Frustrating spins 1/2 and 1 on an octagonal bipyramid

Sites 1, 3, 4, 5, 7, 8 have spin s = 1/2; sites 2, 6, 9, 10 have spin s = 1. H = Σ J Sᵢ·Sⱼ over 24 bonds:
J = 4 on 2–9, 2–10, 6–9, 6–10
J = 1 on 1–2, 1–8, 2–3, 3–4, 4–5, 4–9, 4–10, 5–6, 6–7, 7–8, 8–9, 8–10
J = x on 1–9, 1–10, 3–9, 3–10, 5–9, 5–10, 7–9, 7–10
As x rises from 0, bound the first point x* at which the ground state's total spin changes.

Bounds are rounded outwards (lower ones down, upper ones up), and the intercepts and slopes of the states' lines are rounded up. Percentages come from the printed bounds.

Write H = A + xB. For x ≤ 0, Lieb–Mattis applies to the sublattices {1,3,5,7,9,10} and {2,4,6,8}, of spins 4×1/2 + 2×1 = 4 and 2×1 + 2×1/2 = 3, so S = 1. Let E be the lowest energy with S = 1, and F that of the other 7 sectors. Certified diagonalization (<0.1 s) gives, at x = 0:
S | multiplets | energy ≥ | slope ⟨B⟩ ≤
0 | 102 | −27.248 | 1.399
1 | 250 | −28.085 | 3.046
2 | 276 | −26.376 | 2.516
3 | 204 | −23.914 | 1.257
4 | 107 | −18.471 | 1.602
The 3 sectors left out have energy ≥ −9.251.

Split B into solvable pieces, with S(…) summing spins:
  S(9,10)·S(1,3,5,7) ≥ −2×(2 + 1) = −6
So B ≥ −6. By Weyl, F ≥ −27.248 − 6x while E's state at x = 0 gives E ≤ −28.084 + 3.046x, so x* ≥ 0.836/9.046 ≥ 0.0924.

E and F are concave, so they lie above their chords and below their states' lines ⟨A⟩ + x⟨B⟩. The spin holds while one of E's lines is under F's chords, and has changed once one of F's lines is under E's chords. A coarse scan first finds the spin changed at x = 2, so start there.
x = 2: E ≥ −28.598 with line −21.557 − 3.52x, and F ≥ −29.137 (S = 3) with line −20.37 − 4.382x.
  −28.084 + 3.046x minus F's chord is −0.836 at 0 and 7.145 at 2, so x* ≥ 2×0.836/7.981 ≥ 0.20.
  −20.37 − 4.382x minus E's chord is 7.715 at 0 and −0.536 at 2, so x* ≤ 2×7.715/8.251 ≤ 1.88.
x = 1: E ≥ −26.354 with line −25.945 − 0.408x, and F ≥ −26.196 (S = 0) with line −26.802 + 0.607x.
  −28.084 + 3.046x minus F's chord is −0.836 at 0 and 1.158 at 1, so x* ≥ 1×0.836/1.994 ≥ 0.41.
  −20.37 − 4.382x minus E's chord is 1.602 at 1 and −0.536 at 2, so x* ≤ 1 + 1×1.602/2.138 ≤ 1.75.
x = 0.7: E ≥ −26.462 with line −27.254 + 1.133x, and F ≥ −26.424 (S = 0) with line −27.057 + 0.907x.
  [0, 0.7] is safe: at worst, where two of E's lines meet at 0.83/1.913, −26.762 < −26.738.
  −27.254 + 1.133x minus F's chord is −0.0369 at 0.7 and 0.075 at 1, so x* ≥ 0.7 + 0.3×0.0369/0.1119 ≥ 0.79.
x = 0.9: E ≥ −26.338 with line −26.424 + 0.097x, and F ≥ −26.262 (S = 0) with line −26.902 + 0.713x.
  [0.7, 0.9] is safe: at worst, where two of E's lines meet at 0.83/1.036, −26.346 < −26.343.
  [0.9, 1] is safe: at worst, at 0.9, −26.336 < −26.262.
  −25.945 − 0.408x minus F's chord is −0.157 at 1 and 2.376 at 2, so x* ≥ 1 + 1×0.157/2.533 ≥ 1.06.
x = 1.5: E ≥ −27.0914 with line −23.5088 − 2.3883x, and F ≥ −27.031 (S = 3) with line −21.0244 − 4.0043x.
  −25.945 − 0.408x minus F's chord is −0.157 at 1 and 0.474 at 1.5, so x* ≥ 1 + 0.5×0.157/0.631 ≥ 1.12.
  −21.0244 − 4.0043x minus E's chord is 0.06055 at 1.5 and −0.435 at 2, so x* ≤ 1.5 + 0.5×0.06055/0.49555 ≤ 1.57.
x = 1.3: E ≥ −26.6794 with line −24.4599 − 1.7072x, and F ≥ −26.3918 (S = 2) with line −22.8181 − 2.7489x.
  [1, 1.3] is safe: at worst, where two of E's lines meet at 1.4851/1.2992, −26.411 < −26.290.
  [1.3, 1.5] is safe: at worst, at 1.5, −27.091 < −27.031.
  −23.5088 − 2.3883x minus F's chord is −0.06025 at 1.5 and 0.8516 at 2, so x* ≥ 1.5 + 0.5×0.06025/0.91185 ≥ 1.533.
x = 1.58: E ≥ −27.2919 with line −23.1519 − 2.6201x, and F ≥ −27.3544 (S = 3) with line −20.9075 − 4.0802x.
  −23.5088 − 2.3883x minus F's chord is −0.06025 at 1.5 and 0.072086 at 1.58, so x* ≥ 1.5 + 0.08×0.06025/0.132336 ≥ 1.5364.
  −20.9075 − 4.0802x minus E's chord is 0.0636 at 1.5 and −0.062316 at 1.58, so x* ≤ 1.5 + 0.08×0.0636/0.125916 ≤ 1.5405.

So 1.5364 ≤ x* ≤ 1.5405. The width is 0.27% of the lower end, and Weyl's bound reached 6.0% of that end. To first order in x, S = 0 would cross at (−27.248 + 28.085)/(3.046 − 1.399) ≈ 0.508. Classical spins start to cant near 0.611. Further diagonalization finds a ground state with S = 3 at x = 1.55, 2, 3, 5 and 10.